Thermal magnetization of the spin-½ Heisenberg antiferromagnet in a field on the prismatic pentagonal lattice with two types of bond at T = 6

The infinite prismatic pentagonal lattice has sites A, B and C in each cell (x,y). With a bare letter meaning cell 0, the bonds of type 1 are the translates of A–C(0,−1), B–C and C–C(1,0); those of type 2 are the translates of A–B and A–B(−1,0). Each site has Pauli matrices σ = (X, Y, Z), and H is the sum of σᵢ·σⱼ over bonds of type 1, (1/4) σᵢ·σⱼ over bonds of type 2 and −2 Zᵢ over sites. Bound ⟨Z₁⟩, where spin 1 is on A, in any equilibrium state at temperature T = 6 that has all of H's symmetries.

Bounds are rounded outwards (lower ones down, upper ones up), unless marked "about". Gaps come from the printed numbers.

In equilibrium no local operator a can lower the free energy, which gives the energy–entropy balance ⟨a†[H,a]⟩/T ≥ ⟨a†a⟩ ln(⟨a†a⟩/⟨aa†⟩). The right side is convex, and so at least its tangent (1 + t)⟨a†a⟩ − c⟨aa†⟩ whenever c ≥ eᵗ.

Number the nearby sites 2 = C(0,−1), 3 = B, 4 = B(−1,0), 5 = B(0,−1), 6 = C(1,−1), 7 = C(−1,−1). Then [H, X₁] = −2iZ₁Y₂ + 2iY₁Z₂ − (1/2)iZ₁Y₃ + (1/2)iY₁Z₃ − (1/2)iZ₁Y₄ + (1/2)iY₁Z₄ − 4iY₁ and [H, Z₁] = −2iY₁X₂ + 2iX₁Y₂ − (1/2)iY₁X₃ + (1/2)iX₁Y₃ − (1/2)iY₁X₄ + (1/2)iX₁Y₄, and so on. Symmetry, with complex conjugation, reduces the averages needed below to m₁ = ⟨Z₁⟩, m₂ = ⟨Z₂⟩, m₃ = ⟨X₁X₂⟩, m₄ = ⟨Z₁Z₂⟩, m₅ = ⟨X₁X₃⟩ and m₆ = ⟨Z₁Z₃⟩. Each inequality is scaled to whole numbers.

For a lower bound:
a = X₁ + iY₁ has ⟨a†a⟩ = 2 − 2m₁, ⟨aa†⟩ = 2 + 2m₁ and ⟨a†[H,a]⟩ = −8 + 10m₁ + 4m₂ − 4m₃ − 4m₄ − 2m₅ − 2m₆, and with t = 1/4, c = 9/7 gives −53 + 283m₁ + 28m₂ − 28m₃ − 28m₄ − 14m₅ − 14m₆ ≥ 0.
The positive operator (1 − Z₂)(1 − Z₁) gives 1 − m₁ − m₂ + m₄ ≥ 0.
Added with weights 1, 25, these make −28 + 258m₁ + 3m₂ − 28m₃ − 3m₄ − 14m₅ − 14m₆ ≥ 0. As no m exceeds 1 in size, m₁ ≥ −17/129, about −0.132.

For an upper bound:
a = X₁ − iY₁ has ⟨a†a⟩ = 2 + 2m₁, ⟨aa†⟩ = 2 − 2m₁ and ⟨a†[H,a]⟩ = 8 + 6m₁ − 4m₂ − 4m₃ − 4m₄ − 2m₅ − 2m₆, and with t = 1, c = 11/4 gives 17 − 51m₁ − 4m₂ − 4m₃ − 4m₄ − 2m₅ − 2m₆ ≥ 0.
The positive operator (1 − Z₃)(1 − Z₁) gives 1 − 2m₁ + m₆ ≥ 0.
Added with weights 1, 2, these make 19 − 55m₁ − 4m₂ − 4m₃ − 4m₄ − 2m₅ ≥ 0. As no m exceeds 1 in size, m₁ ≤ 3/5.

Imposing this for every a on k connected sites, at 12 equally spaced t up to ±1.375, with stationarity and positive density matrices on k + 1 sites, is a semidefinite program. Gaps are relative to the last interval's midpoint, 0.260.
k | shapes of k sites | unknown averages | m₁ ≥ | m₁ ≤ | gap | time
1 | 2 | 8 | −0.105 | 0.504 | 234% | 0.2 s
2 | 3 | 35 | 0.166 | 0.342 | 68% | 0.6 s
3 | 5 | 233 | 0.204 | 0.316 | 43% | 12 s

At k = 3, the range is [−1.000, 1.000] without the balance inequalities, [0.199, 0.620] with only the negative t, [0.172, 0.316] with only the positive t, and [0.201, 0.327] with four t up to ±1.125. Leaving out stationarity gives [0.198, 0.322]. At other temperatures, with the t spaced to suit, it is [0.074, 0.082] at T = 24, [0.133, 0.162] at T = 12, [0.244, 0.559] at T = 3 and [0.233, 0.786] at T = 3/2.